Zero-point energy of FPCl with the exact kinetic energy

In FPCl, let ρ₁ and ρ₂ be the vectors from the central P to F and Cl, in units of 1.6 and 2.051 Å, and θ the angle between them. Put uᵢ = 1/|ρᵢ|, zᵢ = 1 − uᵢ and d = cos θ + 0.187. With the commonest isotopes and the centre of mass removed, in cm⁻¹,

H = −0.3466∇₁² − 0.1146∇₂² − (0.4611∇₁ + 0.3597∇₂)² + V₁ + V₂ + (0.3466u₁² + 0.1146u₂²)(61700d² + 36000d³) + W,
V₁ = 303000z₁² − 352000z₁³ + 10000000z₁⁶,
V₂ = 267000z₂² − 344000z₂³ + 10000000z₂⁶,
W = 57000z₁z₂ − 9500z₁u₁d − 8100z₂u₂d.

The potential was fitted to B3LYP/def2-TZVPP gradients near equilibrium, except for the sixth powers, which were added to keep each Vᵢ above most of its quadratic term. The rounded numbers define H. Bound the lowest of its levels E₀ ≤ E₁ ≤ … with zero angular momentum. All claims are about this model, not about experiment.

Bounds, including any figure marked "at least", are rounded outwards (lower ones down, upper ones up), and the coefficients of inequalities in the safe direction. Gaps and percentages come from the printed bounds.

Three steps lead to a solvable operator below H. The term with the sum of gradients is the central P atom's kinetic energy, which is nonnegative and is dropped. By Sturm's theorem V₁ ≥ 248000z₁² and V₂ ≥ 214000z₂². And completing squares, 57000z₁z₂ ≥ −22400z₁² − 36300z₂², −9500z₁u₁d ≥ −6510z₁² − 10000·0.3466u₁²d² and −8100z₂u₂d ≥ −14400z₂² − 10000·0.1146u₂²d².

At zero angular momentum ψ depends only on the lengths ρᵢ and on c = cos θ, and on ρ₁ρ₂ψ each −∇ᵢ² acts as −∂²/∂ρᵢ² + uᵢ²L², with L² = −∂_c(1 − c²)∂_c. What is left therefore separates, since both bonds see the same angular operator L² + 51700d² + 36000d³. Its lowest levels λ are at least 222.23, 665.67 and 1105.78, as found in Legendre polynomials with the potential among high degrees replaced by its minimum.

Each bond is then a Kratzer problem k(−∂²/∂ρ² + λu²) + Dz², with levels D(1 − g/n²) for g = D/k and n = v + ½ + √(g + λ + ¼), v = 0, 1, …. For P–F, k = 0.3466 and D = 248000 − 22400 − 6510 = 219090, so g ≈ 632112 and the lowest has n − √g ≈ 0.639903 and an energy of at least 352.24. For P–Cl, k = 0.1146 and D = 214000 − 36300 − 14400 = 163300, so g ≈ 1424960 and the lowest has n − √g ≈ 0.593184 and an energy of at least 162.17. Adding the two bonds' energies at the same λ, for quanta (v₁, v₂, angular), gives E₀ ≥ 514.41 from (0, 0, 0), E₁ ≥ 718.32 from (0, 0, 1), E₂ ≥ 787.26 from (0, 1, 0) and E₃ ≥ 920.46 from (0, 0, 2) (400 ms).

That bound on E₀ is 287 under the best upper bound below, or 36% of E₀. In the best trial state below (uncertified), the central atom's kinetic energy accounts for 162 of it, the lowered stretching curves for 61 and the cross terms for 50; the other 14 is gained by relaxing the state.

Temple's inequality needs a bound on E₁ above E₀ ≈ 801.9, and 718.32 is below it. Call the separable operator H₀. The levels of H₀ + t(H − H₀) rise with t, so a lower bound at one t holds at all larger t, and for H. If at some t a level's Ritz value is under the known bound on the next, Lehmann's method bounds that level and all lower ones from below. Starting from the separable state (0, 0, 2), with 520 functions (30 s):

t | known | Ritz value of the level beneath, at this t | new bounds
0.22 | E₃ ≥ 920.46 | 907.9 | E₂ ≥ 907.9
0.48 | E₂ ≥ 907.9 | 897.5 | E₁ ≥ 897.5

Now take ρ₁^737.2 exp(−736ρ₁) ρ₂^1047.1 exp(−1046ρ₂) (1 − cos θ)^106(1 + cos θ)^72 times a polynomial in ρ₁, ρ₂ and cos θ. All integrals are rational multiples of its norm (4.2 s). The Ritz energy ε is an upper bound, and with E₁ ≥ 897.5 and the variance σ², Temple's lower bound is ε − σ²/(897.5 − ε), provided that the denominator is positive.

degree | functions | ε | σ² | Temple's bound | gap/E₀
0 | 1 | 818.7 | 15530 | 621.6 | 25%
2 | 10 | 802.9 | 1545 | 786.5 | 2.0%
4 | 35 | 802.0 | 121.5 | 800.6 | 0.17%
6 | 84 | 801.860 | 7.674 | 801.778 | 0.010%
8 | 165 | 801.8565 | 0.4171 | 801.8521 | 0.00055%
10 | 286 | 801.85638 | 0.02174 | 801.85614 | 3.0×10⁻⁵%

So 801.85614 ≤ E₀ ≤ 801.85638 for FPCl. The harmonic frequencies of this H are 820.57, 518.36 and 270.20, and half their sum, 804.565, is too high by at least 2.7. The best state has ⟨z₁⟩ = 0.00270, ⟨z₂⟩ = 0.00169 and ⟨d⟩ = −0.0016, uncertified.

Gaps and ratios use the printed bounds unless stated. Intermediate decimals and uncertified values are each rounded from full precision, but the half sum and the gain from relaxing use the printed ones. The final lower bound is the row of degree 10.